Three spinless fermions on a ring with two barriers

Three spinless fermions (ħ = m = 1) move in the continuum on a ring of circumference 4, with −2 ≤ x ≤ 2, in the potential v(x) = 2χ[−1.5, −0.5] + 2χ[0.5, 1.5], where χ is 1 on its interval and 0 elsewhere. They have the Rydberg-dressed repulsion w(r) = 0.5/[1 + r⁶] along the chord r = (4/π)|sin(πΔx/4)|. E is the lowest level without flux. What does a flux Φ of half a quantum do?

Bounds, including those on w and one-particle levels, are rounded outwards (lower ones down, upper ones up). Tabulated gaps come from the printed numbers.

The lowest one-particle levels are:
Φ | orbital | free wavenumber | energy to first order in v | certified at least
0 | 1 | 0 | 0 + 1.000 | 0.838
0 | 2, 3 | ±(1/2)π | 1.234 + 1.000 ± 0.637 | 1.557, 2.822
0 | 4, 5 | ±π | 4.935 + 1.000 ± 0 | 5.884, 6.081
½ | 1, 2 | ±(1/4)π | 0.308 + 1.000 ± 0 | 1.100, 1.100
½ | 3, 4 | ±(3/4)π | 2.776 + 1.000 ± 0 | 3.889, 3.889
Dropping w gives E ≥ 0.838 + 1.557 + 2.822 = 5.217, and w ≥ w(4/π) ≥ 0.095 for each of three pairs raises that to 5.502.

A preliminary trial state gives E ≤ 5.94. Bazley's inequality w ≥ P[P(w + c)⁻¹P]⁻¹P − c holds for any projection P and shift c > 0. If P keeps the orbital products with energy under the cutoff 5.94 + 3c, all others stay at or above 5.94, and a finite matrix gives the bound. Projected singly, the pairs in the orbitals (1,2,3), even or odd under exchange, would trade means for harmonic means:
pair | number | ⟨w⟩ | 1/⟨1/(w + 0.7)⟩ − 0.7
(1,2) odd | 1 | 0.312 − 0.141 ≈ 0.171 | 0.161
(1,3) odd | 1 | 0.315 − 0.085 ≈ 0.230 | 0.212
(2,3) odd | 1 | 0.318 + 0.004 ≈ 0.322 | 0.304
First order is about 5.217 + 0.171 + 0.230 + 0.322 ≈ 5.940. The cutoff 8.04 keeps one state and gives 5.895. The best trial state's main configurations in the first eight orbitals have these uncertified weights.
orbitals | energy | in that matrix's lowest state | in the best trial state
(1,2,3) | 0.838 + 1.557 + 2.822 = 5.217 | 1.0000 | 0.9997
(1,4,5) | 0.838 + 5.884 + 6.081 = 12.803 | left out | 0.0003
all others | – | under 0.0005 | under 0.0005

Rayleigh–Ritz gives upper bounds, and gaps are relative to w's effect, 0.722.
c | cutoff | states | lower | upper | gap | time
0.7 | 8.04 | 1 | 5.895 | 5.941 | 6.4% | 20 ms
1 | 8.94 | 3 | 5.906 | 5.941 | 4.8% | 20 ms
3 | 14.94 | 12 | 5.93805 | 5.93855 | 0.069% | 20 ms
7 | 26.94 | 38 | 5.93823 | 5.93852 | 0.040% | 30 ms
15 | 50.94 | 128 | 5.93830 | 5.93850 | 0.028% | 30 ms
30 | 95.94 | 379 | 5.93830 | 5.93850 | 0.028% | 80 ms
So 5.93830 ≤ E ≤ 5.93850. Even without w, the enclosures of the orbital energies would leave a gap of 0.00019. The trial state has ⟨Σw⟩ ≈ 0.719 and largest natural occupations 1.000, 1.000, 1.000, under 0.001.

The same method encloses the other state.
state | bound without w | main orbitals and weight | lower | upper | minus E
lowest level at Φ = ½ | 6.089 | degenerate | 6.81291 | 6.81311 | [0.87441, 0.87481]
The flux raises the ground state by between 0.87441 and 0.87481.

Other repulsions give:
w | ground state at Φ = 0 | at Φ = ½ | shift
0.05/[1 + r⁶] | [5.28981, 5.29001] | [6.16253, 6.16272] | [0.87252, 0.87291]
0.125/[1 + r⁶] | [5.39812, 5.39832] | [6.27116, 6.27136] | [0.87284, 0.87324]
0.25/[1 + r⁶] | [5.57844, 5.57863] | [6.45201, 6.45220] | [0.87338, 0.87376]
0.75/[1 + r⁶] | [6.29719, 6.29739] | [7.17281, 7.17301] | [0.87542, 0.87582]